A donor in a parabolic well and a perpendicular magnetic field

The confinement has ω_z = 0.1, and B = 0.2 lies along z. In effective atomic units and without spin, H = ½(p + A)² + 0.005z² − 1/r, with A = (−0.1y, 0.1x, 0). Enclose E, the lowest level with L_z = m = 0 and even parity under z → −z, in the 3D continuum.

Bounds, including intermediate ones, are rounded outwards (lower ones down, upper ones up), and each ε up to which W ≥ 0 is proved is rounded down. Gaps and percentages come from the printed numbers.

In this sector H = H₀ − 1/r with H₀ = ½p² + 0.005ρ² + 0.005z², where ρ² = x² + y². Its transverse frequency is 0.1. Its spectrum in the sector starts at E₀ = 0.1 + 0.5·0.1 = 0.15.

Dropping the harmonic terms leaves the Coulomb level n = 1, so E ≥ −1/2. By the diamagnetic inequality, 0.498(p + A)² − 1/r ≥ −0.5/0.996. The rest of H is at least 0.0035, so E ≥ −0.4986. Giving 0.485p² to the attraction puts its level n = 1 at −0.5/0.97. Then H₀ − 0.485p² starts at 0.15·√0.03 ≥ 0.0259. Together, E ≥ −0.4896. From above, the trial function e^(−λr) with nℓ = 1s has ⟨H⟩ = 0.5λ² − λ + 0.015/λ², and λ = 1 gives E ≤ −0.485.

To prove E ≥ ε, show that H − ε has no negative eigenvalue. For a share t of the kinetic energy, write H − ε = [t(p² + λ²)/2 − 1/r] + W. The bracket is diagonal in the Sturmians, which are Coulomb functions with the common exponent λ and ⟨1/r⟩ = 1. Its entries are tλn − 1, with n = radial nodes + ℓ + 1, so only the first few are negative. If W ≥ 0, then W ≥ WP(PWP)⁻¹PW for any projector P (Aronszajn), and with P on a few Sturmians that leaves a finite matrix. For one function φ, with w = ⟨s, Wφ⟩ on each Sturmian s, the determinant changes sign, so that one negative eigenvalue is lifted, if ⟨φ, Wφ⟩ + Σw²/(tλn − 1) < 0. Sturmians left out of a table have w = 0.

Take t = 0.8863, λ = 1.1 and ε = −0.4858. Then H₀ − 0.44315p² starts at 0.15·√0.1137 ≥ 0.050579. That is at least ε + tλ²/2 = 0.0504115, so W ≥ 0. For the single Sturmian φ with nℓ = 1s,
  Wφ = [0.12507/r − 0.1192 + 0.005ρ² + 0.005z²]φ.
The table has each operator's element between s and φ at λ = 1. By scaling, w is their sum with the weights −0.1192/1.1 ≈ −0.10836, 0.005/1.1³ ≈ 0.0037566 and 0.005/1.1³ ≈ 0.0037566, plus 0.12507 for s = φ.
s (nℓ) | overlap | ρ² | z² | w | tλn − 1 | w²/(tλn − 1)
1s | 1 | 2 | 1 | 0.02798 | −0.02507 | −0.03123
2s | −√2/2 | −3√2 | −3√2/2 | 0.05272 | 0.94986 | 0.002926
3s | 0 | 2√3 | √3 | 0.01952 | 1.92479 | 2.0e-4
3d | 0 | −√6 | √6 | 0 | 1.92479 | 0
4s | 0 | −1 | −1/2 | −0.005635 | 2.89972 | 1.1e-5
4d | 0 | 1 | −1 | 0 | 2.89972 | 0
The last column and ⟨φ, Wφ⟩ = 0.02798 add up to −1.1e-4 < 0. That lifts the bracket's only negative entry, so E ≥ −0.4858.

Now P takes all Sturmians with n ≤ N. The upper bound is Rayleigh–Ritz's in the same shells, with its own λ, and both are checked in interval arithmetic.
N | functions | λ | t | lower | upper | gap/binding | seconds, given λ
1 | 1 | 1.1 | 0.8863 | −0.485709 | −0.48500 | 0.0011 | 0.03
2 | 2 | 0.9 | 0.99997 | −0.4856820 | −0.485658 | 3.8e-5 | 0.02
3 | 4 | 1.1 | 0.8863 | −0.48567928 | −0.48567808 | 1.9e-6 | 0.01
5 | 9 | 1.1 | 0.8863 | −0.48567902 | −0.48567887 | 2.4e-7 | 0.03
The binding energy obeys 0.63567887 ≤ E₀ − E ≤ 0.63567902, and relative gaps use its lower end. The earlier lower bounds fall short of the best upper one by 2.3% (free atom), 2.0% (diamagnetic inequality), 0.62% (shared kinetic energy) and 0.019% (one-function projection). For a host like CdTe (mass 0.1, permittivity 10) the energy unit is 27.2 meV, so this level lies about 17.3 meV below E₀ at 4.70 T.

Perturbation theory from −1/2 adds 0.015 at first order, and −8.063e-4 (ℓ = 0) at second order. Its total, −0.485806, is below the best lower bound by 0.020% of the binding energy.

At N = 2 and λ = 0.9, a small t leaves more Sturmians with tλn < 1, and a large t makes W ≥ 0 fail sooner:
t | 1/(tλ) | W ≥ 0 is proved up to ε = | lower
0.1 | 11.1 | 0.1018 | none found
0.2 | 5.56 | 0.0531 | none found
0.5 | 2.22 | −0.0965 | −0.485777
0.99997 | 1.11 | −0.4042 | −0.4856820
0.99998 | 1.11 | −0.4044 | −0.4856820

The best Ritz function's moments (uncertified), with the first trial's in brackets, are ⟨1/r⟩ ≈ 1.03 (1.00), ⟨ρ²⟩ ≈ 1.83 (2.00) and ⟨z²⟩ ≈ 0.916 (1.00).

Varying B:
B | E₀ | binding at least | at most
0.07 | 0.085 | 0.57895 | 0.57896
0.14 | 0.12 | 0.61042 | 0.61043
0.2 | 0.15 | 0.63567 | 0.63568
0.28 | 0.19 | 0.66712 | 0.66713

The sector's lowest level of H + gρ² is concave in g, and its slope is the mean ⟨ρ²⟩. So the chords between lower bounds at ±g and E ≤ −0.48567887 enclose that mean.
g | lower at g | lower at −g | mean ≥ | ≤
0.002 | −0.48205829 | −0.48938970 | 1.810 | 1.856
0.0001 | −0.48549595 | −0.48586234 | 1.8292 | 1.8347
0.00002 | −0.48564240 | −0.48571567 | 1.823 | 1.840
The magnetic moment is −dE/dB = −0.05⟨ρ²⟩, so it lies between −0.09174 and −0.09146.